A quantum dot of 24 unit cubes in four layers

Layer 1:
· A B ·
· C D E
· · F G
H · · I

Layer 2:
J K · ·
L M · ·
N O P ·
Q · · ·

Layer 3:
· · · ·
R S · ·
T U V ·
W · · ·

Layer 4:
· · · ·
· · · ·
X · · ·
· · · ·

Layers are stacked along z, with x to the right and y up the page. Bound the lowest eigenvalue λ of the continuum −∇² in the union of A to X, with ψ = 0 on its surface. Then bound the probabilities of some well-occupied cubes.

Bounds, including those on probabilities, are rounded outwards (lower ones down, upper ones up). Gaps and the probabilities' ranges come from the printed bounds.

Enlarging the dot lowers λ, so the enclosing 4×4×4 box gives λ ≥ π²(1/16 + 1/16 + 1/16) ≥ 1.850. The ball of the same volume 24, with a radius just under 1.7895, lies lower too (Faber–Krahn), so λ ≥ π²/1.7895² ≥ 3.082. Along a wall-to-wall chord of length ℓ, the kinetic energy is at least π²/ℓ² per unit probability. Summed over the axis-parallel chords through a point, 1/ℓ² is 1/16 + 1/9 + 1/9 = 41/144 in N; 1/9 + 1/9 + 1/9 = 1/3 in T; 1/9 + 1/9 + 1/4 = 17/36 in C, F, M and O; 1/16 + 1/4 + 1/4 = 9/16 in L; 1/9 + 1/4 + 1/4 = 11/18 in K, R, S and U; 1/4 + 1/4 + 1/4 = 3/4 in A; and no less in B, D, E, G, H, I, J, P, Q, V, W and X. So λ ≥ 41π²/144 ≥ 2.810.

A plane section, which costs at least its own lowest level (certified separately), can replace two of the chords. Each cube then pays for its section and for the chord normal to it.

normal | sections and their lower bounds | a cheapest cube | λ ≥
x | HJLNQRTWX 3.14; ACKMOSU 3.68; BDFPV 9.18; EGI 10.96 | N: 3.14 + π²/9 | 4.23
y | FGNOPTUVX 3.39; CDELMRS 4.66; ABJK 8.58; HQW 10.96; I 19.73 | N: 3.39 + π²/16 | 4.00
z | JKLMNOPQ 3.40; ABCDEFGI 3.62; RSTUVW 4.47; H, X 19.73 | M: 3.40 + π²/9 | 4.49

The inscribed 2×2×2 box LMNORSTU gives λ ≤ 3π²/4 ≤ 7.403. A better trial state mixes the normalized ground states of four boxes, each extended by zero: u₁ on LMNORSTU (2×2×2, level 7.403), u₂ on JKLMNO (2×3×1, level 13.44), u₃ on LNQRTW (1×3×2, level 13.44) and u₄ on NOPTUV (3×1×2, level 13.44). Where they overlap, (∫uᵢuⱼ, ∫∇uᵢ·∇uⱼ) is (0.486, 2.94) for u₁u₂, u₁u₃ and u₁u₄; (0.219, 1.11) for u₂u₃; (0.174, 0.812) for u₂u₄; (0.256, 1.20) for u₃u₄. These are rounded to the safe side, and ψ = 10u₁ + u₂ + u₃ + u₄ has ∫ψ² ≥ 133.458 and ∫|∇ψ|² ≤ 963.264, so λ ≤ 7.218.

Hersch's method gives each shared face its own number p, and adds p∫ψ² over that face to the energy on one side and −p∫ψ² on the other, which changes nothing in total. Each cube then separates into intervals with these Robin coefficients at their ends (∞ at walls), and λ is at least the lowest cube's level. The table gives each interval's two coefficients and its ground state, with rounded constants and coordinates measured within the cube, and adds up the exact levels, each rounded down.

cube | x ends: ground state | y | z | level ≥
A | (∞, 2.4): sin(2.36x) | (−0.9, ∞): sin(0.542(1−y)) | (∞, −0.9): sin(0.542z) | 5.58 + 0.29 + 0.29 = 6.16
B | (−2.4, ∞): sinh(2.36(1−x)) | (−0.3, ∞): sin(1.35(1−y)) | (∞, ∞): sin(πz) | −5.56 + 1.82 + 9.86 = 6.12
C | (∞, 2.1): sin(2.31x) | (∞, 0.9): sin(1.99y) | (∞, −1.9): sinh(1.80z) | 5.33 + 3.97 − 3.24 = 6.06
D | (−2.1, 2): cosh(2.10(1−x) + 1.8) | (0.6, 0.3): cos(0.905y − 0.59) | (∞, ∞): sin(πz) | −4.42 + 0.81 + 9.86 = 6.25
E | (−2, ∞): sinh(1.92(1−x)) | (−1, ∞): (1−y) | (∞, ∞): sin(πz) | −3.67 + 9.86 = 6.19
F | (∞, 2.6): sin(2.40x) | (∞, −0.6): sin(1.05y) | (∞, −1.2): sinh(0.790z) | 5.74 + 1.10 − 0.63 = 6.21
G | (−2.6, ∞): sinh(2.57(1−x)) | (3.7, 1): sin(1.68y + 0.43) | (∞, ∞): sin(πz) | −6.61 + 2.82 + 9.86 = 6.07
H | (∞, ∞): sin(πx) | (∞, ∞): sin(πy) | (∞, −3.7): sinh(3.70z) | 9.86 + 9.86 − 13.66 = 6.06
I | (∞, ∞): sin(πx) | (∞, −3.7): sinh(3.70y) | (∞, ∞): sin(πz) | 9.86 − 13.66 + 9.86 = 6.06
J | (∞, −1): x | (−2, ∞): sinh(1.92(1−y)) | (∞, ∞): sin(πz) | −3.67 + 9.86 = 6.19
K | (1, ∞): sin(2.03(1−x)) | (−1.6, ∞): sinh(1.43(1−y)) | (0.9, ∞): sin(1.99(1−z)) | 4.11 − 2.04 + 3.97 = 6.04
L | (∞, −0.5): sin(1.17x) | (0.1, 2): sin(1.14(1−y) + 0.52) | (∞, 0.5): sin(1.84z) | 1.35 + 1.29 + 3.37 = 6.01
M | (0.5, ∞): sin(1.84(1−x)) | (0, 1.6): cos(1.01y) | (1.9, 0.4): cos(1.28z − 0.98) | 3.37 + 1.01 + 1.63 = 6.01
N | (∞, 0): sin(πx/2) | (2.3, −0.1): sin(1.05y + 0.43) | (∞, 0): sin(πz/2) | 2.46 + 1.09 + 2.46 = 6.01
O | (0, 2.2): cos(1.11x) | (∞, 0): sin(πy/2) | (∞, 0): sin(πz/2) | 1.22 + 2.46 + 2.46 = 6.14
P | (−2.2, ∞): sinh(2.14(1−x)) | (∞, ∞): sin(πy) | (1.2, 0): cos(0.918(1−z)) | −4.58 + 9.86 + 0.84 = 6.12
Q | (∞, ∞): sin(πx) | (∞, −2.3): sinh(2.25y) | (3.7, −0.2): sin(1.10z + 0.29) | 9.86 − 5.06 + 1.21 = 6.01
R | (∞, −0.1): sin(1.50x) | (0, ∞): cos(πy/2) | (−0.5, ∞): sin(1.17(1−z)) | 2.26 + 2.46 + 1.35 = 6.07
S | (0.1, ∞): sin(1.63(1−x)) | (−0.3, ∞): sin(1.35(1−y)) | (−0.4, ∞): sin(1.26(1−z)) | 2.66 + 1.82 + 1.59 = 6.07
T | (∞, 0.4): sin(1.79x) | (2.6, 0): cos(1.15(1−y)) | (0, 3.7): cos(1.25z) | 3.20 + 1.33 + 1.55 = 6.08
U | (−0.4, 2.5): sin(0.797(1−x) + 0.31) | (∞, 0.3): sin(1.74y) | (0, ∞): cos(πz/2) | 0.63 + 3.03 + 2.46 = 6.12
V | (−2.5, ∞): sinh(2.46(1−x)) | (∞, ∞): sin(πy) | (0, ∞): cos(πz/2) | −6.08 + 9.86 + 2.46 = 6.24
W | (∞, ∞): sin(πx) | (∞, −2.6): sinh(2.57y) | (0.2, ∞): sin(1.69(1−z)) | 9.86 − 6.61 + 2.85 = 6.10
X | (∞, ∞): sin(πx) | (∞, ∞): sin(πy) | (−3.7, ∞): sinh(3.70(1−z)) | 9.86 + 9.86 − 13.66 = 6.06

Hence λ ≥ 6.01, set by L, M, N and Q, which beats the planes' 4.49. Subdividing tightens this. Each row below uses the optimal p on its grid for the lower bound, and Rayleigh–Ritz with piecewise triquadratic functions for the upper one. Graded parts grow as 1:3:5 from both ends.

parts per side | numbers p | functions | lower | upper | gap/upper | time
1 | 35 | 72 | 6.08 | 6.76 | 10% | 10 ms
2 equal | 428 | 1000 | 6.31 | 6.65 | 5.1% | 80 ms
4 equal | 4016 | 10032 | 6.45 | 6.62 | 2.6% | 1.4 s
4 graded | 4016 | 10032 | 6.49 | 6.61 | 1.8% | 1.6 s
6 graded | 14220 | 36312 | 6.545 | 6.600 | 0.83% | 16 s

Add a potential ±v where the ground state has probability P. As a trial state it gives λ(±v) ≤ λ ± vP, so with λ ≤ 6.600, Hersch's lower bounds on λ(+v) and λ(−v) confine P.

place | v | λ(+v) ≥ | λ(−v) ≥ | proved range of P | best trial state
M | 2 | 6.765 | 6.134 | 8.2% to 23.3% | 15.0%
O | 2 | 6.723 | 6.207 | 6.1% to 19.7% | 12.8%
T | 2 | 6.714 | 6.200 | 5.7% to 20.0% | 12.7%